The order of the levels of the Morse potential

In the continuum in three dimensions, H = −∇² + V(r) (ħ = 1, mass ½), with V(r) = 80(5e^(−2r) − 2e^(−r)). A level's label starts with its number of radial nodes plus one. In what order do the lowest levels come, and how short a proof does each step have?

Bounds are rounded outwards (lower ones down, upper ones up), and each staircase's heights away from the curve that it bounds, sometimes with an extra margin. Gaps between levels come from the printed numbers.

At a fixed energy ε, the reduced radial function obeys w″ = Qw, with Q = ℓ(ℓ + 1)/r² + (V − ε). By Sturm's theorem its zeros count the sector's levels below ε, and raising Q can only remove zeros. So a staircase above Q can prove that one level is below ε, and a staircase below Q that the next is above. The table lists consecutive levels from a validated integration, with the running number of states, not counting spin. It then gives the gap to the next level, between the middles of their intervals and relative to the lower one's binding energy, a separating ε, and the fewest steps found for the two staircases, with at most 60 each and round radii.

level | E between | states | gap | ε | steps
1s | −12.251 and −12.249 | 1 | 5.6% | −11.9 | 30 + 23
1p | −11.562 and −11.561 | 4 | 11% | −10.9 | 16 + 10
1d | −10.27 and −10.26 | 9 | 17% | −9.4 | 12 + 6
1f | −8.498 and −8.497 | 16 | 25% | −7.5 | 10 + 4
1g | −6.413 and −6.412 | 25 | 2.5% | – | none found
2s | −6.250 and −6.249 | 26 | 8.5% | – | none found
2p | −5.721 and −5.720 | 29 | 17% | −5.2 | 30 + 25
2d | −4.744 and −4.743 | 34 | 12% | −4.3 | 31 + 43
1h | −4.165 and −4.164 | 45 | – | – | –

Three of these pairs of staircases are written out below. On a step of height ±k², let a be k times its length. Then y = w′/w becomes k(y + k tanh a)/(k + y tanh a) for +k², and k(y − k tan a)/(k + y tan a) for −k². w starts at zero, and the last step adds a zero if it's entered with y < −k. A wall is an infinitely high step, which starts w at zero or ends the count. Each row gives the radius where a step ends, its height (proved in interval arithmetic), a, the new y and the zeros so far. The proof itself uses unrounded a and y.

For 1p < −10.9, Q = 2/r² + 10.9 − 160e^(−r) + 400e^(−2r), and a staircase above Q must give at least one zero:
r | height | a | y | zeros
0.7 | wall | – | ∞ | 0
0.95 | 34.17 | 1.461 | 6.510 | 0
1.1 | 11.07 | 0.4991 | 4.228 | 0
1.2 | 3.62 | 0.1903 | 3.235 | 0
1.3 | 0.39 | 0.06245 | 2.474 | 0
1.4 | −1.81 | 0.1345 | 1.835 | 0
1.5 | −3.21 | 0.1792 | 1.274 | 0
1.8 | −3.99 | 0.5992 | −0.06268 | 0
1.95 | −3.24 | 0.2700 | −0.5663 | 0
2.05 | −2.59 | 0.1609 | −0.8777 | 0
2.2 | −1.5 | 0.1837 | −1.275 | 0
2.35 | −0.35 | 0.08874 | −1.643 | 0
2.55 | 1.16 | 0.2154 | −2.091 | 0
2.85 | 3.23 | 0.5392 | −2.822 | 0
3.7 | 7.34 | 2.303 | 7.918 | 1
∞ | 10.92 | – | k ≈ 3.305 | 1

For 1d > −10.9, Q = 6/r² + 10.9 − 160e^(−r) + 400e^(−2r), and a staircase below Q must give no zeros:
r | height | a | y | zeros
0.98 | 13.44 | 3.593 | 3.672 | 0
1.15 | 4.87 | 0.3752 | 2.795 | 0
1.3 | 0.55 | 0.1112 | 2.030 | 0
1.45 | −1.77 | 0.1996 | 1.346 | 0
1.95 | −2.91 | 0.8529 | −0.3193 | 0
2.1 | −2.19 | 0.2220 | −0.6868 | 0
2.25 | −1.34 | 0.1736 | −0.9932 | 0
2.45 | −0.34 | 0.1166 | −1.326 | 0
2.75 | 1.07 | 0.3103 | −1.652 | 0
∞ | 3.09 | – | k ≈ 1.758 | 0

For 1d < −9.4, Q = 6/r² + 9.4 − 160e^(−r) + 400e^(−2r), and a staircase above Q must give at least one zero:
r | height | a | y | zeros
0.83 | wall | – | ∞ | 0
1.1 | 24.4 | 1.334 | 5.677 | 0
1.25 | 5.43 | 0.3495 | 3.552 | 0
1.4 | 0.24 | 0.07348 | 2.342 | 0
1.55 | −2.67 | 0.2451 | 1.423 | 0
1.9 | −3.92 | 0.6930 | −0.1382 | 0
2.05 | −3.14 | 0.2658 | −0.6341 | 0
2.2 | −2.17 | 0.2210 | −1.068 | 0
2.4 | −0.78 | 0.1766 | −1.563 | 0
2.65 | 0.95 | 0.2437 | −2.158 | 0
3.1 | 3.63 | 0.8574 | −3.912 | 0
∞ | 9.46 | – | k ≈ 3.076 | 1

For 1f > −9.4, Q = 12/r² + 9.4 − 160e^(−r) + 400e^(−2r), and a staircase below Q must give no zeros:
r | height | a | y | zeros
1.15 | 7.91 | 3.234 | 2.821 | 0
1.4 | 0.39 | 0.1561 | 1.717 | 0
2.15 | −2.42 | 1.167 | −0.5365 | 0
2.4 | −1.22 | 0.2761 | −0.9851 | 0
2.75 | 0.26 | 0.1785 | −1.359 | 0
∞ | 2.39 | – | k ≈ 1.546 | 0

For 1f < −7.5, Q = 12/r² + 7.5 − 160e^(−r) + 400e^(−2r), and a staircase above Q must give at least one zero:
r | height | a | y | zeros
0.92 | wall | – | ∞ | 0
1.2 | 21.45 | 1.297 | 5.380 | 0
1.4 | 3.93 | 0.3965 | 3.029 | 0
1.6 | −1.5 | 0.2449 | 1.683 | 0
2 | −3.81 | 0.7808 | −0.1356 | 0
2.2 | −2.83 | 0.3365 | −0.7450 | 0
2.4 | −1.63 | 0.2553 | −1.272 | 0
2.7 | 0.21 | 0.1375 | −1.948 | 0
3.2 | 2.82 | 0.8396 | −3.893 | 0
∞ | 7.64 | – | k ≈ 2.764 | 1

For 1g > −7.5, Q = 20/r² + 7.5 − 160e^(−r) + 400e^(−2r), and a staircase below Q must give no zeros:
r | height | a | y | zeros
1.3 | 5.43 | 3.029 | 2.341 | 0
2.35 | −1.95 | 1.466 | −0.6460 | 0
2.75 | −0.5 | 0.2828 | −1.159 | 0
∞ | 1.55 | – | k ≈ 1.245 | 0